Certified correlations of the spin-½ Heisenberg ladder with decorated rungs

Each cell n ∈ ℤ has spins aₙ, bₙ and cₙ of length ½ (ħ = 1), and

H = Σₙ [aₙ·aₙ₊₁ + cₙ·cₙ₊₁ + 0.25 (aₙ·bₙ + bₙ·cₙ)].

Bound the mean of O = aₙ·cₙ, averaged over n, in every ground state, and then other correlations.

Bounds, including those on probabilities, are rounded outwards (lower ones down, upper ones up). Widths and probabilities come from the printed bounds.

The spectrum of O runs from −0.75 to 0.25. A matrix-product state of bond dimension χ = 48 has energy at most U = −0.9741 per cell. A ground state of H is a trial state for H + tΣₙO, so if that operator's energy is at least L(t), then t⟨O⟩ ≥ L(t) − U.

For t = 2, that operator is the sum of the translates of

K = a₂·a₃ + c₁·c₂ + 0.25 a₂·b₂ + 0.25 b₂·c₂ + 2 a₂·c₂.

The sectors of K begin at −2.0042 for total spin ½, −1.612 for 3/2 and 1.125 for 5/2. The lowest is a root of 64λ³ + 136λ² + 14λ − 3. So ⟨O⟩ ≥ (−2.005 + 0.9741)/2 ≥ −0.516.

Averaged over translations, any state's density matrix on the consecutive sites a₁, b₁, c₁, a₂, b₂, c₂, a₃, b₃, c₃, a₄, b₄ (written a₁…b₄) has equal marginals on its first and last eight spins. Minimizing the energy over all such matrices, at round values of t picked with hindsight from the optimization below, gives:

t | L(t) | ⟨O⟩
−5 | −2.136 | ≤ 0.233
−2 | −1.417 | ≤ 0.222
−1 | −1.199 | ≤ 0.225
0.2 | −1.0457 | ≥ −0.358
0.5 | −1.074 | ≥ −0.200
1 | −1.215 | ≥ −0.241

With t optimized for each side, and shown rounded, the interval closes as follows. Each row rests on separate certificates, which are not printed. At infinite t, H drops out, which leaves a bound on O alone, such as an end of its spectrum. Widths are fractions of the operator's spectral range.

best cluster tried of each length, by L(0) | L(0) | best t (lower, upper) | ⟨O⟩ | width | time
c₁…a₃ | −1.527 | 2.105, −∞ | −0.515 to 0.25 | 77% | 0.04 s
a₁…c₂ | −1.527 | 2.104, −∞ | −0.515 to 0.25 | 77% | 0.05 s
a₁…a₃ | −1.297 | 1.436, −23 | −0.377 to 0.25 | 63% | 0.07 s
c₁…a₄ | −1.066 | 0.60, −8.5 | −0.219 to 0.249 | 47% | 0.1 s
b₁…a₄ | −1.056 | 0.56, −3.0 | −0.210 to 0.242 | 45% | 0.2 s
b₁…b₄ | −1.051 | 0.547, −2.73 | −0.206 to 0.241 | 45% | 0.5 s
a₁…b₄ | −1.049 | 0.56, −1.51 | −0.198 to 0.220 | 42% | 3 s

Without any U, a₁…b₄ allows −0.75 to 0.25; with U = −0.62499 (χ = 1), −0.548 to 0.25; with U = −0.79 (χ = 2), −0.423 to 0.25; with U = −0.956 (χ = 4), −0.228 to 0.231; with U = −0.96579 (χ = 8), −0.212 to 0.225.

The same method bounds other means. The last two columns, from the density matrix that gives L(0) and from the trial state, are uncertified.

operator | spectral range | proved on a₁…b₄ | width | at L(0) | trial state
aₙ·aₙ₊₁ | 1 | −0.501 to −0.322 | 18% | −0.475 | −0.422
aₙ·bₙ | 1 | −0.526 to 0.136 | 66% | −0.197 | −0.258
cₙ·aₙ₊₁ | 1 | −0.286 to 0.158 | 44% | −0.052 | −0.104
aₙ·cₙ | 1 | −0.198 to 0.220 | 42% | 0.053 | 0.108
bₙ·aₙ₊₁ | 1 | −0.174 to 0.25 | 42% | 0.149 | 0.184
bₙ·bₙ₊₁ | 1 | −0.501 to 0.25 | 75% | −0.451 | −0.306
aₙ·bₙ₊₁ | 1 | −0.174 to 0.25 | 42% | 0.149 | 0.184
cₙ·aₙ₊₂ | 1 | −0.200 to 0.232 | 43% | 0.051 | 0.099
bₙ·aₙ₊₂ | 1 | −0.420 to 0.144 | 56% | −0.146 | −0.175

These averages over n have consequences. The spins aₙ and aₙ₊₁ are entangled for at least some n, as −0.322 < −0.25, the limit for separable states, and form a singlet with mean probability 57.2 to 75.1%. The signs of ⟨aₙ·bₙ⟩, ⟨cₙ·aₙ₊₁⟩, ⟨aₙ·cₙ⟩, ⟨bₙ·aₙ₊₁⟩, ⟨bₙ·bₙ₊₁⟩, ⟨aₙ·bₙ₊₁⟩, ⟨cₙ·aₙ₊₂⟩ and ⟨bₙ·aₙ₊₂⟩ stay open.